Sharing the field among bonds: the XYZ model in a field on an open chain of five sites

Each site has a spin ½ with Pauli matrices X, Y, Z, and a string is a product of these. Enclose the lowest eigenvalue E₀ of
  (a) H = 3X₁X₂ − Y₁Y₂ − Z₁Z₂ − 5X₂X₃ + Y₂Y₃ + Z₂Z₃ − 5X₃X₄ + Y₃Y₄ + Z₃Z₄ + 3X₄X₅ − Y₄Y₅ − Z₄Z₅ − 4Z₁ − 6Z₂ − 4Z₃ − 6Z₄ − 4Z₅
  (b) H = −4X₁X₂ − Y₁Y₂ + 3X₂X₃ + 3X₃X₄ − 4X₄X₅ − Y₄Y₅ − 2Z₁ − 6Z₂ − 3Z₃ − 6Z₄ − 2Z₅
  (c) H = −5X₁X₂ − Z₁Z₂ − 3X₂X₃ − 3X₃X₄ − 5X₄X₅ − Z₄Z₅ − 3Z₁ − 6Z₂ − 3Z₃ − 6Z₄ − 3Z₅

Bounds are rounded outwards (lower ones down, upper ones up). Percentages come from the rounded numbers as printed.

(a) Giving each term its own lowest eigenvalue, E₀ ≥ −48. On one bond, ZZ = q = ±1 is conserved, so YY = −qXX and the second Z is q times the first. That leaves two anticommuting strings, so xXX + yYY + zZZ with fields −b and −b′ has the lowest level qz − √((x − qy)² + (b + qb′)²), listed below for q = 1 and then −1. Each site's field may be divided among its bonds so as to raise the total. Split H into the left sides of
  3X₁X₂ − Y₁Y₂ − Z₁Z₂ − 4Z₁ − Z₂ ≥ min(−1 − √(4² + 5²), 1 − √(2² + 3²)) = −1 − √41
  −5X₂X₃ + Y₂Y₃ + Z₂Z₃ − 5Z₂ − 2Z₃ ≥ min(1 − √(6² + 7²), −1 − √(4² + 3²)) = 1 − √85
  −5X₃X₄ + Y₃Y₄ + Z₃Z₄ − 2Z₃ − 5Z₄ ≥ 1 − √85
  3X₄X₅ − Y₄Y₅ − Z₄Z₅ − Z₄ − 4Z₅ ≥ −1 − √41
So E₀ ≥ −2√41 − 2√85 ≥ −31.2454.

For an upper bound, start from the state with Z₁ = Z₂ = Z₃ = Z₄ = Z₅ = 1. With c = cos θ and s = sin θ, U = exp(iθG/2) has U†PU = cP + i·sPG if P anticommutes with G. Apply U in turn for
  G = Y₃X₄, c₁ = 15/17, s₁ = −8/17
  G = Y₂X₃, c₂ = 15/17, s₂ = −8/17
  G = X₄Y₅, c₃ = 12/13, s₃ = 5/13
  G = Y₁X₂, c₄ = 12/13, s₄ = 5/13
Only products of the fixed strings have nonzero means in the starting state, so ⟨X₁X₂⟩ = −s₄ = −5/13, ⟨Y₁Y₂⟩ = c₂s₄ = 75/221, ⟨Z₁Z₂⟩ = c₂ = 15/17, ⟨X₂X₃⟩ = −s₂ = 8/17, ⟨Y₂Y₃⟩ = c₁s₂c₄ = −1440/3757, ⟨Z₂Z₃⟩ = c₁c₄ = 180/221, ⟨X₃X₄⟩ = −s₁ = 8/17, ⟨Y₃Y₄⟩ = s₁c₂c₃ = −1440/3757, ⟨Z₃Z₄⟩ = c₂c₃ = 180/221, ⟨X₄X₅⟩ = −s₃ = −5/13, ⟨Y₄Y₅⟩ = c₁s₃ = 75/221, ⟨Z₄Z₅⟩ = c₁ = 15/17, ⟨Z₁⟩ = c₄ = 12/13, ⟨Z₂⟩ = c₂c₄ = 180/221, ⟨Z₃⟩ = c₁c₂ = 225/289, ⟨Z₄⟩ = c₁c₃ = 180/221, ⟨Z₅⟩ = c₃ = 12/13. This gives ⟨H⟩ = 3·(−5/13) − 75/221 − 15/17 − 5·(8/17) − 1440/3757 + 180/221 − 5·(8/17) − 1440/3757 + 180/221 + 3·(−5/13) − 75/221 − 15/17 − 4·(12/13) − 6·(180/221) − 4·(225/289) − 6·(180/221) − 4·(12/13) ≤ −28.8671.

Hence −31.2454 ≤ E₀ ≤ −28.8671, a gap of 8.2% of the trial energy's depth below the spectrum's mean (at 0). Numerically (uncertified) E₀ ≈ −28.9166, so the lower bound has 98% of the slack.

(b) Term by term, E₀ ≥ −35. Split H into the left sides of
  −4X₁X₂ − Y₁Y₂ − 2Z₁ − (5/2)Z₂ ≥ min(−√(3² + (9/2)²), −√(5² + (1/2)²)) = −3√13/2
  3X₂X₃ − (7/2)Z₂ − (3/2)Z₃ ≥ min(−√(3² + 5²), −√(3² + 2²)) = −√34
  3X₃X₄ − (3/2)Z₃ − (7/2)Z₄ ≥ −√34
  −4X₄X₅ − Y₄Y₅ − (5/2)Z₄ − 2Z₅ ≥ −3√13/2
So E₀ ≥ −3√13 − 2√34 ≥ −22.4786.

For an upper bound, start from the state with Z₁ = Z₂ = Z₃ = Z₄ = Z₅ = 1. Apply U in turn for
  G = Y₄X₅, c₁ = 12/13, s₁ = −5/13
  G = Y₁X₂, c₂ = 12/13, s₂ = −5/13
  G = Y₃X₄, c₃ = 12/13, s₃ = 5/13
  G = X₂Y₃, c₄ = 24/25, s₄ = 7/25
Then ⟨X₁X₂⟩ = −s₂ = 5/13, ⟨Y₁Y₂⟩ = s₂c₄ = −24/65, ⟨X₂X₃⟩ = −c₃s₄ = −84/325, ⟨X₃X₄⟩ = −s₃c₄ = −24/65, ⟨X₄X₅⟩ = −s₁ = 5/13, ⟨Y₄Y₅⟩ = s₁c₃ = −60/169, ⟨Z₁⟩ = c₂ = 12/13, ⟨Z₂⟩ = c₂c₄ = 288/325, ⟨Z₃⟩ = c₃c₄ = 288/325, ⟨Z₄⟩ = c₁c₃ = 144/169, ⟨Z₅⟩ = c₁ = 12/13. This gives ⟨H⟩ = −4·(5/13) + 24/65 + 3·(−84/325) + 3·(−24/65) − 4·(5/13) + 60/169 − 2·(12/13) − 6·(288/325) − 3·(288/325) − 6·(144/169) − 2·(12/13) ≤ −21.0158.

Hence −22.4786 ≤ E₀ ≤ −21.0158, a gap of 7.0% of the trial energy's depth below the spectrum's mean (at 0). Numerically E₀ ≈ −21.4430, so the lower bound has 71% of the slack.

(c) Term by term, E₀ ≥ −39. Split H into the left sides of
  −5X₁X₂ − Z₁Z₂ − 3Z₁ − (7/2)Z₂ ≥ min(−1 − √(5² + (13/2)²), 1 − √(5² + (1/2)²)) = −1 − √269/2
  −3X₂X₃ − (5/2)Z₂ − (3/2)Z₃ ≥ min(−√(3² + 4²), −√(3² + 1²)) = −5
  −3X₃X₄ − (3/2)Z₃ − (5/2)Z₄ ≥ −5
  −5X₄X₅ − Z₄Z₅ − (7/2)Z₄ − 3Z₅ ≥ −1 − √269/2
So E₀ ≥ −12 − √269 ≥ −28.4013.

For an upper bound, start from the state with Z₁ = Z₂ = Z₃ = Z₄ = Z₅ = 1. Apply U in turn for
  G = X₄Y₅, c₁ = 15/17, s₁ = −8/17
  G = X₁Y₂, c₂ = 15/17, s₂ = −8/17
  G = Y₃X₄, c₃ = 24/25, s₃ = −7/25
  G = X₂Y₃, c₄ = 24/25, s₄ = −7/25
Then ⟨X₁X₂⟩ = −s₂ = 8/17, ⟨Z₁Z₂⟩ = c₄ = 24/25, ⟨X₂X₃⟩ = −c₃s₄ = 168/625, ⟨X₃X₄⟩ = −s₃c₄ = 168/625, ⟨X₄X₅⟩ = −s₁ = 8/17, ⟨Z₄Z₅⟩ = c₃ = 24/25, ⟨Z₁⟩ = c₂ = 15/17, ⟨Z₂⟩ = c₂c₄ = 72/85, ⟨Z₃⟩ = c₃c₄ = 576/625, ⟨Z₄⟩ = c₁c₃ = 72/85, ⟨Z₅⟩ = c₁ = 15/17. This gives ⟨H⟩ = −5·(8/17) − 24/25 − 3·(168/625) − 3·(168/625) − 5·(8/17) − 24/25 − 3·(15/17) − 6·(72/85) − 3·(576/625) − 6·(72/85) − 3·(15/17) ≤ −26.4623.

Hence −28.4013 ≤ E₀ ≤ −26.4623, a gap of 7.3% of the trial energy's depth below the spectrum's mean (at 0). Numerically E₀ ≈ −26.6631, so the lower bound has 90% of the slack.